Casimir inequalities for a spin-(1, 1, 1, ½, 1) Heisenberg strip with five sites, one triangle and one pendant spin per cell

Each cell n ∈ ℤ has spins aₙ, bₙ, cₙ, dₙ and fₙ of lengths 1, 1, 1, ½ and 1 (ħ = 1), and

H = Σₙ [aₙ·bₙ + 4 (aₙ·cₙ + bₙ·cₙ + bₙ·fₙ + fₙ·bₙ₊₁) + cₙ·dₙ].

Bound the ground-state energy per cell, e, in exact rationals by adding angular momenta.

Bounds and percentage ranges are rounded outwards (lower ends down, upper ends up), but a fraction's decimal after ≈ is rounded to the nearest. The gap and percentages come from the printed bounds.

Averaged over n, let x = ⟨aₙ·bₙ⟩, y = ⟨aₙ·cₙ⟩, z = ⟨bₙ·cₙ⟩, u = ⟨bₙ·fₙ + fₙ·bₙ₊₁⟩/2 and v = ⟨cₙ·dₙ⟩, so that e = x + 4y + 4z + 8u + v. A block here is two groups of spins, with one coupling inside each and one between them. The pairs in a group of total length A add up to [A(A + 1) − Σs(s + 1)]/2, and groups of lengths A ≥ B have a scalar product in [−B(A + 1), AB]. A block's lowest level, averaged over its images under the lattice's symmetries, is a linear inequality on the means, and a linear program combines these.

Single bonds give x ≥ −2, y ≥ −2, z ≥ −2, u ≥ −2 and v ≥ −1, so e ≥ −2 − 8 − 8 − 16 − 1 = −35.

Blocks of three spins:
- With a₁ + b₁ of length 0, 1 or 2, 2 c₁·(a₁ + b₁) + a₁·b₁ is at least 0 − 2 = −2, −4 − 1 = −5 or −6 + 1 = −5, so x + 2y + 2z ≥ −5 (the last optimum had −10).
- c₁·(a₁ + b₁) ≥ −1×(2 + 1), so y + z ≥ −3 (was −4).
- f₁·(b₁ + b₂) ≥ −1×(2 + 1), so u ≥ −3/2 (was −2).
Then e = (x + 2y + 2z) + 2(y + z) + 8u + v ≥ −5 − 6 − 12 − 1 = −24. An optimal point is x = 1, y = −3/2, z = −3/2, u = −3/2, v = −1.

Blocks of four spins:
- c₁·(a₁ + b₁ + d₁) ≥ −1×(5/2 + 1), so y + z + v ≥ −7/2 (was −4).
Then e = (x + 2y + 2z) + (y + z) + (y + z + v) + 8u ≥ −5 − 3 − 7/2 − 12 = −47/2 = −23.5. An optimal point is x = 1, y = −2, z = −1, u = −3/2, v = −1/2. Such blocks of five or six gain nothing in x, y, z, u and v alone.

All two-group blocks of up to six among seven consecutive spins (ordered a₁, b₁, c₁, d₁, f₁, a₂, …), with 23 unknowns, stay at −47/2.

From above, take products of blocks in which two groups at full length are coupled to their least total spin. The projection theorem gives the moments, and a bond between blocks has their product. Periods of 1 and 2 cells were searched.
- Single spins, repeated every cell: point a₁, b₁, d₁ up and c₁, f₁ down. Then x = 1, y = −1, z = −1, u = −1 and v = −1/2, so e ≤ −31/2 = −15.5.
- Pairs, repeated every cell: couple a₁ with c₁ to a singlet, so that ⟨a₁·c₁⟩ = −2; point b₁, d₁ up and f₁ down. Then x = 0, y = −2, z = 0, u = −1 and v = 0, so e ≤ −16.
- Up to five spins, repeated every two cells: couple a₂ + b₂ + d₂ (spin 5/2) with c₂ to total spin 3/2, pointing up, so that, for example, ⟨a₂·c₂⟩ = −7/5, ⟨c₂·d₂⟩ = −7/10, ⟨aᶻ₂⟩ = 21/25, ⟨dᶻ₂⟩ = 21/50 and ⟨cᶻ₂⟩ = −3/5; couple f₂ + c₃ + f₃ (spin 3) with b₃ to total spin 2, pointing down, so that, for example, ⟨f₂·b₃⟩ = −4/3, ⟨fᶻ₂⟩ = −8/9 and ⟨bᶻ₃⟩ = 2/3; point a₁, d₁ up. Then x = (2/3 + 1)/2 = 5/6, y = (−8/9 − 7/5)/2 = −103/90, z = (−4/3 − 7/5)/2 = −41/30, u = (−2×56/75 − 2×4/3)/4 = −26/25 and v = (−4/9 − 7/10)/2 = −103/180, so e ≤ −5431/300 ≈ −18.1033.

Numerically, locally translation-invariant density matrices on 8 spins certify e ≥ −21.777 (2 s for the best cluster tried), and a matrix-product state of bond dimension 32 certifies e ≤ −21.114 (0.7 s). The gap between the rational bounds −47/2 and −5431/300 is 5.40, about 26% of |e| ≈ 21.114. By the numerical bounds, the rational lower bound's own error is 31 to 45% of that gap.

The matrix-product state has x = 0.8122, y = −1.7282, z = −1.0264, u = −1.3105 and v = −0.4245 (uncertified). Its excess over −47/2, which includes its own error, is the sum of each inequality's slack times its multiplier:

inequality | slack | multiplier | product
x + 2y + 2z ≥ −5 | 0.3030 | 1 | 0.3030
y + z ≥ −3 | 0.2454 | 1 | 0.2454
y + z + v ≥ −7/2 | 0.3209 | 1 | 0.3209
u ≥ −3/2 | 0.1895 | 8 | 1.5160

These products, from the rounded means, add up to 2.3853.

With coupling J on the x and v bonds, e = Jx + 4y + 4z + 8u + Jv. Other blocks then matter too:
- With a₁ + b₁ of length 0, 1 or 2, c₁·(a₁ + b₁) + 2 a₁·b₁ is at least 0 − 4 = −4, −2 − 2 = −4 or −3 + 2 = −1, so 2x + y + z ≥ −4.
- b₂·(f₁ + a₂ + f₂) ≥ −1×(3 + 1), so x + 2u ≥ −4.

J | optimal x, y, z, u, v | e ≥
0 to 4/3 | 1, −2, −1, −3/2, −1/2 | −24 + (1/2)J
4/3 to 2 | 0, −3/2, −1, −3/2, −1 | −22 − J
2 to 12 | −1, −1, −1, −3/2, −1 | −20 − 2J
12 to 16 | −2, 1, −1, −1, −1 | −8 − 3J